Two-electron density-matrix bounds for quintet MnF₃, (14e, 11o)

The model geometry, chosen for the quintet, is planar C2v, with these bond lengths in Å: Mn–F1 1.72; Mn–F2, Mn–F3 1.75. Angle: F1–Mn–F2 106°. H is the Coulomb Hamiltonian of 14 electrons in the 11 natural orbitals of a ⁵A₁ CASSCF/def2-SVP solution, with 19 inner orbitals (10 a₁, 3 b₁, 6 b₂) kept full. This finite model is defined by its integrals in double precision, and its lower bounds say nothing about the continuum.

Orbitals (C2v labels; main atomic weights; outer means beyond the valence shells):
1 (a₂): π(Mn–F2, Mn–F3); F2/F3 2p 95%
2 (b₁): F1 2p
3 (b₂): π(Mn–F1); F1 2p 56%, F2/F3 2p 34%
4 (a₁): σ(Mn–F); F2/F3 2p 69%, F1 2p 20%
5 (a₁): σ(Mn–F1); F1 2p 63%, Mn 3d 21%
6 (b₂), 7 (b₁), 8 (a₂), 9 (a₁): Mn 3d
10 (a₁): σ*(Mn–F); Mn 3d 68%, F1 2p 12%
11 (a₁): partly outer

The determinant Φ with occupations |22222111100⟩ and unpaired spins up lies at −1447.7780 hartree. E is H's lowest quintet eigenvalue, in millihartree (mEh) from there, and −E will be called the correlation energy. How closely does each positivity condition bound E, and what does it forbid?

Energy bounds are rounded outwards (lower ones down, upper ones up). The gaps and percentages that follow come from the printed numbers, and are rounded down where marked ≥.

⟨H⟩ is linear in the one- and two-electron density matrices (the moments), so its minimum under conditions that every state obeys is a lower bound, here certified in interval arithmetic. The minimizing moments are called the optimum. With annihilators a, occupations n = a†a and their total N, ⟨B†B⟩ ≥ 0 for any linear combination B of monomials aa (D), a†a† (Q) or a†a (G). For aaa (T1) or a†aa (T2), the three-electron terms cancel in ⟨B†B + BB†⟩ ≥ 0. T2′ is ⟨B†B + CC†⟩ ≥ 0, where C is of type a†aa and B adds single annihilators to it. The moments are averaged over the quintet (Ψ's below, too), and obey the sum rules ⟨S²⟩ = 6 and ⟨X(N − 14)⟩ = 0 for X = 1 or a†a. So the 14 electrons form 25 singlet and 66 triplet pairs, and the 8 holes 7 and 21. The 1,045 distinct moments fill blocks of these sizes.
operators | A₁ | A₂ | B₁ | B₂
D, Q, spin 0 | 24 | 14 | 14 | 14
D, Q, spin 1 | 13 | 14 | 14 | 14
G, spin 0 | 37 | 28 | 28 | 28
G, spin 1 | 37 | 28 | 28 | 28
T1, spin 1/2 | 116 | 108 | 108 | 108
T1, spin 3/2 | 33 | 44 | 44 | 44
T2, spin 1/2 | 353 | 326 | 326 | 326
T2, spin 3/2 | 149 | 152 | 152 | 152

H couples Φ by V = 146 mEh to a function with occupations |22220111120⟩ that lies Δ = 1338 above it, so those two alone reach about Δ/2 − √(V² + Δ²/4) = −16. Full CI (5,448 ⁵A₁ functions) gives a state Ψ with the leading weights |22222111100⟩ 0.956, |22220111120⟩ 0.011, |22221111110⟩ 0.011, |22211111111⟩ 0.0043, |22121211110⟩ 0.0035, |21221121110⟩ 0.0030 and occupations 1.997, 1.995, 1.994, 1.988, 1.949, 1.005, 1.004, 1.002, 1.001, 0.052, 0.011. Ψ proves E ≤ −50.789 and is numerically exact, so a lower bound's gap to that is its own slack. Among cheaper upper bounds, CISD (280 functions) gives −46.6, CISDT (1,527 functions) gives −50.52 and CISDTQ (3,670 functions) gives −50.764, with excitations counted by orbital occupations.

In the ladder, Pauli caps each spin orbital at one electron. An eigenvalue is the least value of a condition's mean square over B with coefficients of norm 1, and the last column has those below −10⁻⁵ of the next two conditions, at each optimum.
conditions | E ≥ | gap | gap over −E | seconds | eigenvalues
D | −16692 | 16641.211 | 32765% | 0.3 | Q −6.0, G −42
D+Pauli | −13575 | 13524.211 | 26628% | 0.4 | Q −1.0, G −11
DQ | −1795 | 1744.211 | 3434% | 0.5 | G −2.9, T1 −0.50
DG | −95.7 | 44.911 | 88% | 0.6 | Q −0.12, T1 −0.12
DQG | −67.92 | 17.131 | 34% | 0.7 | T1 −0.012, T2 −0.015
DQG+T1 | −59.11 | 8.321 | 16% | 2.0 | T2 −0.0045, T2′ −0.0074
DQG+T2 | −54.95 | 4.161 | 8.2% | 17 | T1 −0.0016, T2′ −0.0034
DQG+T1+T2 | −54.43 | 3.641 | 7.2% | 20 | T2′ −0.0028
DQG+T1+T2′ | −51.714 | 0.925 | 1.8% | 20 | –

D alone lets orbital 8 [Mn 3d] hold 6.60 electrons, and Pauli closes 19% of the D gap.

The D+Pauli optimum violates Q, for example on orbital 2 [F1 2p]. For B = a†₂↑a†₂↓, B†B = (1−n₂↑)(1−n₂↓) = 1 − n₂↑ − n₂↓ + n₂↑n₂↓ has the rounded mean 0.000 in Ψ, but −0.989 in that optimum. In all, Q closes 87% of the D+Pauli gap. Imposing this inequality alone gives E ≥ −13486, or 0.8% of the gain from Q.

The DQ optimum violates G, for example on orbitals 3 [π(Mn–F1)] and 7 [Mn 3d]. For B = a†₃↑a₇↓, B†B = (1−n₃↑)n₇↓ = n₇↓ − n₃↑n₇↓ has the mean 0.002 in Ψ, but −1.687 in that optimum. In all, G closes 99.0% of the DQ gap. Imposing this inequality alone gives E ≥ −1781, or 0.8% of the gain from G. All of G on these 2 orbitals gives E ≥ −1770, or 1.4% of that gain.

Q closes 62% of the DG gap. Its eigenvalue −0.12 at that optimum belongs to B = 0.70 a†₂↑a†₂↓ + 0.49 a†₇↑a†₇↓ + 0.24 a†₃↑a†₃↓ + 0.24 a†₁↑a†₁↓ + 0.20 a†₆↑a†₆↓ + …

The DQG optimum violates T1, for example on orbitals 5 [σ(Mn–F1)] and 9 [Mn 3d]. For B = a₉↓a₉↑a₅↑ (braces are anticommutators), {B†, B} = n₅↑n₉↑n₉↓ + (1−n₅↑)(1−n₉↑)(1−n₉↓) = 1 − n₅↑ − n₉↑ − n₉↓ + n₅↑n₉↑ + n₅↑n₉↓ + n₉↑n₉↓ has the mean 0.001 in Ψ, but −0.003 in that optimum. In all, T1 closes 51% of the DQG gap. Imposing this inequality alone gains next to nothing. All of T1 on these 2 orbitals gains next to nothing.

The DQG optimum violates T2, for example on orbitals 9 [Mn 3d] and 10 [σ*(Mn–F)]. For B = a†₁₀↓a₉↓a₉↑, {B†, B} = n₉↑n₉↓(1−n₁₀↓) + (1−n₉↑)(1−n₉↓)n₁₀↓ = n₁₀↓ + n₉↑n₉↓ − n₉↑n₁₀↓ − n₉↓n₁₀↓ has the mean 0.001 in Ψ, but −0.004 in that optimum. In all, T2 closes 76% of the DQG gap. Imposing this inequality alone gives E ≥ −67.89, or 0.2% of the gain from T2. All of T2 on these 2 orbitals gives E ≥ −67.88, or 0.3% of that gain.

The DQG+T1 optimum violates T2, for example on orbitals 5 [σ(Mn–F1)], 9 [Mn 3d], 10 [σ*(Mn–F)] and 11 [partly outer]. Take B₁ = a†₁₀↓a₁₁↑a₁₀↑, B₂ = a†₉↓a₁₁↑a₅↑ and B₃ = a†₁₁↓a₁₁↑a₁₀↑.
rounded mean of | Ψ | DQG+T1
{B₁†, B₁} = n₁₀↑(1−n₁₀↓)n₁₁↑ + (1−n₁₀↑)n₁₀↓(1−n₁₁↑) = n₁₀↓ − n₁₀↑n₁₀↓ + n₁₀↑n₁₁↑ − n₁₀↓n₁₁↑ | 0.01044 | 0.01967
{B₂†, B₂} = n₅↑(1−n₉↓)n₁₁↑ + (1−n₅↑)n₉↓(1−n₁₁↑) | 0.01251 | 0.01303
{B₃†, B₃} = n₁₀↑n₁₁↑(1−n₁₁↓) + (1−n₁₀↑)(1−n₁₁↑)n₁₁↓ | 0.00176 | 0.00156
{B₁†, B₂} = [n₁₁↑ + (1−n₁₁↑)]a†₉↓a†₁₀↑a₁₀↓a₅↑ = a†₉↓a†₁₀↑a₁₀↓a₅↑ | −0.00018 | −0.00059
{B₁†, B₃} = −[n₁₀↑n₁₁↑ − (1−n₁₀↑)(1−n₁₁↑)]a†₁₁↓a₁₀↓ = (1 − n₁₀↑ − n₁₁↑)a†₁₁↓a₁₀↓ | 0.00201 | 0.00546
{B₂†, B₃} = [n₁₁↑ + (1−n₁₁↑)]a†₅↑a†₁₁↓a₁₀↑a₉↓ = a†₅↑a†₁₁↓a₁₀↑a₉↓ | −0.00083 | −0.00165
For B = 2B₁ − B₂ − 7B₃, the last column gives ⟨B†B + BB†⟩ = 4×0.01967 + 0.01303 + 49×0.00156 + 4×0.00059 − 28×0.00546 − 14×0.00165 = −0.00547, against 0.07333 in Ψ. In all, T2 closes 56% of the DQG+T1 gap. Imposing this 3×3 block alone gains next to nothing. All of T2 on these 4 orbitals gives E ≥ −59.09, or 0.4% of the gain from T2.

T2′ closes 75% of the DQG+T1+T2 gap. Its eigenvalue −0.0028 at that optimum belongs to B = 0.78 a₅↑ − 0.39 a₄↑ − 0.17 n₆↑a₅↑ − 0.17 n₆↓a₅↑ + …

The optima's moments, here and above, are uncertified. In this selection, n with no arrow counts both spins, and S is an orbital's spin.
rounded mean of | Ψ | DQG+T1+T2′ | DQG+T1 | DQG | DQ
n₁ | 1.997 | 1.997 | 1.994 | 1.994 | 1.980
n₂ | 1.995 | 1.994 | 1.990 | 1.989 | 1.013
n₃ | 1.994 | 1.994 | 1.992 | 1.990 | 1.040
n₄ | 1.988 | 1.987 | 1.984 | 1.981 | 1.841
n₅ | 1.949 | 1.947 | 1.950 | 1.939 | 1.323
n₆ | 1.005 | 1.004 | 0.988 | 0.990 | 1.001
n₇ | 1.004 | 1.004 | 1.002 | 0.997 | 1.016
n₈ | 1.002 | 1.002 | 0.998 | 0.996 | 1.027
n₉ | 1.001 | 1.001 | 1.001 | 0.999 | 1.412
n₁₀ | 0.052 | 0.056 | 0.082 | 0.102 | 1.334
n₁₁ | 0.011 | 0.012 | 0.019 | 0.023 | 1.014
a†₁₀↑a†₁₀↓a₅↓a₅↑ | −0.102 | −0.101 | −0.100 | −0.107 | 0.000
a†₁₀↑a†₁₀↓a₄↓a₄↑ | −0.029 | −0.030 | −0.031 | −0.030 | 0.000
a†₁₁↑a†₁₁↓a₅↓a₅↑ | −0.025 | −0.026 | −0.034 | −0.042 | −0.002
S₈·S₉ | 0.249 | 0.249 | 0.247 | 0.248 | −0.042
S₇·S₉ | 0.248 | 0.248 | 0.247 | 0.248 | 0.000

So −51.714 ≤ E ≤ −50.789. CISD provably holds at least 46.6/67.92 ≥ 68.6% of the correlation energy by DQG, and 46.6/51.714 ≥ 90.1% by DQG+T1+T2′.